Anticommuting sets for the XY model in a field on two triangles that share a side

Each site has a spin ½ with Pauli matrices X, Y, Z, and a string is a product of these. Enclose the lowest eigenvalue E₀ of
  (a) H = −2X₁X₂ − 2X₁X₃ − X₂X₃ − 2X₂X₄ − 2X₃X₄ − 3Y₁Y₂ − 3Y₁Y₃ − 2Y₂Y₃ − 3Y₂Y₄ − 3Y₃Y₄ − 5X₁ − X₂ − X₃ − 5X₄
  (b) H = −3X₁X₂ − 3X₁X₃ − X₂X₃ − 3X₂X₄ − 3X₃X₄ − Y₁Y₂ − Y₁Y₃ − Y₂Y₃ − Y₂Y₄ − Y₃Y₄ − 2Z₁ − 5Z₂ − 5Z₃ − 2Z₄

Bounds are rounded outwards (lower ones down, upper ones up). Percentages come from the rounded numbers as printed.

(a) Giving each term its own lowest eigenvalue, E₀ ≥ −35. These terms anticommute:
  X₁X₂ with Y₁Y₃, Y₂Y₃, Y₂Y₄
  X₁X₃ with Y₁Y₂, Y₂Y₃, Y₃Y₄
  X₂X₃ with Y₁Y₂, Y₁Y₃, Y₂Y₄, Y₃Y₄
  X₂X₄ with Y₁Y₂, Y₂Y₃, Y₃Y₄
  X₃X₄ with Y₁Y₃, Y₂Y₃, Y₂Y₄
  Y₁Y₂ with X₁, X₂
  Y₁Y₃ with X₁, X₃
  Y₂Y₃ with X₂, X₃
  Y₂Y₄ with X₂, X₄
  Y₃Y₄ with X₃, X₄
A sum Σ aP of mutually anticommuting strings squares to Σ a², so it is at least −√(Σ a²). Splitting the terms into such groups,
  −5X₁ − 3Y₁Y₂ ≥ −√(25 + 9) = −√34
  −2X₁X₃ − 2Y₂Y₃ ≥ −√(4 + 4) = −2√2
  −3Y₁Y₃ − 2X₃X₄ ≥ −√(9 + 4) = −√13
  −5X₄ − 3Y₂Y₄ ≥ −√(25 + 9) = −√34
  −2X₂X₄ − 3Y₃Y₄ ≥ −√(4 + 9) = −√13
  −X₂ − 2X₁X₂ − X₃ − X₂X₃ ≥ −5 (term by term)
and E₀ ≥ −5 − 2√2 − 2√13 − 2√34 ≥ −26.7015.

Putting a = ⟨P⟩ gives Σ⟨P⟩² ≤ 1 on any such set. These inequalities can be added with weights, even where the sets overlap. The weighted sets
  9 × {Y₁Y₂, X₁}
  4 × {X₁X₂, Y₁Y₃}
  2 × {X₂X₃, Y₁Y₃}
  1 × {Y₁Y₃, X₁}
  2 × {Y₁Y₃, X₃}
  4 × {X₁X₃, Y₂Y₃}
  2 × {Y₂Y₃, X₂}
  4 × {X₃X₄, Y₂Y₄}
  5 × {Y₂Y₄, X₄}
  4 × {X₂X₄, Y₃Y₄}
  5 × {Y₃Y₄, X₄}
add up to 4⟨X₁X₂⟩² + 4⟨X₁X₃⟩² + 2⟨X₂X₃⟩² + 4⟨X₂X₄⟩² + 4⟨X₃X₄⟩² + 9⟨Y₁Y₂⟩² + 9⟨Y₁Y₃⟩² + 6⟨Y₂Y₃⟩² + 9⟨Y₂Y₄⟩² + 9⟨Y₃Y₄⟩² + 10⟨X₁⟩² + 2⟨X₂⟩² + 2⟨X₃⟩² + 10⟨X₄⟩² ≤ 42. By Cauchy–Schwarz, with each squared coupling divided by its coefficient in that sum,
  ⟨H⟩² ≤ 42·(4/4 + 4/4 + 1/2 + 4/4 + 4/4 + 9/9 + 9/9 + 4/6 + 9/9 + 9/9 + 25/10 + 1/2 + 1/2 + 25/10) = 637,
so E₀ ≥ −7√13 ≥ −25.2389.

For an upper bound, start from the state with X₁ = X₂X₃ = Y₂Y₃ = X₄ = 1. With c = cos θ and s = sin θ, U = exp(iθG/2) has U†PU = cP + i·sPG if P anticommutes with G. Apply U in turn for
  G = Z₂Y₃, c₁ = 3/5, s₁ = 4/5
  G = Z₁Y₃, c₂ = 12/13, s₂ = −5/13
  G = Y₂Z₄, c₃ = 15/17, s₃ = −8/17
  G = X₁Z₂Y₃, c₄ = 12/13, s₄ = 5/13
Only products of the fixed strings have nonzero means in the starting state, so ⟨X₁X₂⟩ = ⟨X₃X₄⟩ = s₁c₂c₃c₄ + c₁s₄ = 2391/2873, ⟨X₁X₃⟩ = ⟨X₂X₄⟩ = s₁c₄ + c₁c₂c₃s₄ = 13308/14365, ⟨X₂X₃⟩ = c₂c₃ = 180/221, ⟨Y₁Y₂⟩ = −c₁s₂ = 3/13, ⟨Y₁Y₃⟩ = −s₂c₄ = 60/169, ⟨Y₂Y₃⟩ = c₁c₄ − s₁c₂c₃s₄ = 4356/14365, ⟨Y₂Y₄⟩ = −s₃c₄ = 96/221, ⟨Y₃Y₄⟩ = −c₁s₃ = 24/85, ⟨X₁⟩ = c₂ = 12/13, ⟨X₂⟩ = s₁c₃c₄ + c₁c₂s₄ = 2484/2873, ⟨X₃⟩ = s₁c₂c₄ + c₁c₃s₄ = 12717/14365, ⟨X₄⟩ = c₃ = 15/17. This gives ⟨H⟩ = −2·(2391/2873) − 2·(13308/14365) − 180/221 − 2·(13308/14365) − 2·(2391/2873) − 3·(3/13) − 3·(60/169) − 2·(4356/14365) − 3·(96/221) − 3·(24/85) − 5·(12/13) − 2484/2873 − 12717/14365 − 5·(15/17) ≤ −23.1402.

Hence −25.2389 ≤ E₀ ≤ −23.1402, a gap of 9.1% of the trial energy's depth below the spectrum's mean (at 0). Numerically (uncertified) E₀ ≈ −23.4919, so the lower bound has 83% of the slack. In the numerical ground state the sets have Σ⟨P⟩² ≈ 0.93, 0.85, 0.78, 0.93, 0.84, 0.87, 0.86, 0.85, 0.93, 0.85, 0.93. Equality in the bound would need, among other things, ⟨Y₁Y₂⟩ ≈ 0.55, ⟨Y₁Y₃⟩ ≈ 0.55 and ⟨Y₂Y₄⟩ ≈ 0.55, where that state has 0.40, 0.40 and 0.40.

(b) Term by term, E₀ ≥ −32. These terms anticommute:
  X₁X₂ with Y₁Y₃, Y₂Y₃, Y₂Y₄, Z₁, Z₂
  X₁X₃ with Y₁Y₂, Y₂Y₃, Y₃Y₄, Z₁, Z₃
  X₂X₃ with Y₁Y₂, Y₁Y₃, Y₂Y₄, Y₃Y₄, Z₂, Z₃
  X₂X₄ with Y₁Y₂, Y₂Y₃, Y₃Y₄, Z₂, Z₄
  X₃X₄ with Y₁Y₃, Y₂Y₃, Y₂Y₄, Z₃, Z₄
  Y₁Y₂ with Z₁, Z₂
  Y₁Y₃ with Z₁, Z₃
  Y₂Y₃ with Z₂, Z₃
  Y₂Y₄ with Z₂, Z₄
  Y₃Y₄ with Z₃, Z₄
Grouping the terms,
  −2Z₁ − 3X₁X₂ − Y₁Y₃ ≥ −√(4 + 9 + 1) = −√14
  −5Z₂ − Y₁Y₂ − 3X₂X₄ ≥ −√(25 + 1 + 9) = −√35
  −3X₁X₃ − 5Z₃ − Y₂Y₃ ≥ −√(9 + 25 + 1) = −√35
  −X₂X₃ − Y₃Y₄ ≥ −√(1 + 1) = −√2
  −3X₃X₄ − 2Z₄ − Y₂Y₄ ≥ −√(9 + 4 + 1) = −√14
and E₀ ≥ −√2 − 2√14 − 2√35 ≥ −20.7297.

The weighted sets
  4 × {X₁X₃, Y₁Y₂, Z₁}
  2 × {X₂X₃, Y₁Y₃, Z₃}
  2 × {X₁X₂, Y₂Y₃, Z₂}
  1 × {X₂X₄, Y₁Y₂, Z₂}
  2 × {X₂X₄, Y₂Y₃, Z₂}
  3 × {X₃X₄, Y₁Y₃, Z₃}
  2 × {X₃X₄, Y₂Y₃, Z₃}
  4 × {X₁X₂, Y₂Y₄, Z₂}
  1 × {X₃X₄, Y₂Y₄, Z₄}
  2 × {X₁X₃, Y₃Y₄, Z₃}
  3 × {X₂X₄, Y₃Y₄, Z₄}
add up to 6⟨X₁X₂⟩² + 6⟨X₁X₃⟩² + 2⟨X₂X₃⟩² + 6⟨X₂X₄⟩² + 6⟨X₃X₄⟩² + 5⟨Y₁Y₂⟩² + 5⟨Y₁Y₃⟩² + 6⟨Y₂Y₃⟩² + 5⟨Y₂Y₄⟩² + 5⟨Y₃Y₄⟩² + 4⟨Z₁⟩² + 9⟨Z₂⟩² + 9⟨Z₃⟩² + 4⟨Z₄⟩² ≤ 26. By Cauchy–Schwarz,
  ⟨H⟩² ≤ 26·(9/6 + 9/6 + 1/2 + 9/6 + 9/6 + 1/5 + 1/5 + 1/6 + 1/5 + 1/5 + 4/4 + 25/9 + 25/9 + 4/4) = 17576/45,
so E₀ ≥ −19.7631.

For an upper bound, take these blocks side by side (unnormalized, with Z = 1 on ↑):
  6|↑↑⟩ + 3|↑↓⟩ + 4|↓↑⟩ + 2|↓↓⟩ on sites 1 and 3, with ⟨X₁⟩ = 12/13, ⟨Y₁⟩ = ⟨Y₃⟩ = ⟨Y₁Y₃⟩ = 0, ⟨Z₁⟩ = 5/13, ⟨X₃⟩ = 4/5, ⟨Z₃⟩ = 3/5, ⟨X₁X₃⟩ = 48/65
  6|↑↑⟩ + 4|↑↓⟩ + 3|↓↑⟩ + 2|↓↓⟩ on sites 2 and 4, with ⟨X₂⟩ = 4/5, ⟨Y₂⟩ = ⟨Y₄⟩ = ⟨Y₂Y₄⟩ = 0, ⟨Z₂⟩ = 3/5, ⟨X₄⟩ = 12/13, ⟨Z₄⟩ = 5/13, ⟨X₂X₄⟩ = 48/65
A term's mean is the product of its parts' means in the blocks. This gives ⟨H⟩ = −3·(12/13)·(4/5) − 3·(48/65) − (4/5)·(4/5) − 3·(48/65) − 3·(4/5)·(12/13) − 2·(5/13) − 5·(3/5) − 5·(3/5) − 2·(5/13) = −17.04.

Hence −19.7631 ≤ E₀ ≤ −17.04, a gap of 16% of the trial energy's depth below the spectrum's mean (at 0). Numerically E₀ ≈ −17.3498, so the lower bound has 89% of the slack. In the ground state the sets have Σ⟨P⟩² ≈ 0.69, 0.75, 0.89, 0.91, 0.89, 0.91, 0.89, 0.91, 0.69, 0.91, 0.69. Equality in the bound would need, among other things, ⟨Z₂⟩ ≈ 0.73, ⟨Z₃⟩ ≈ 0.73 and ⟨Z₁⟩ ≈ 0.66, where that state has 0.56, 0.56 and 0.30.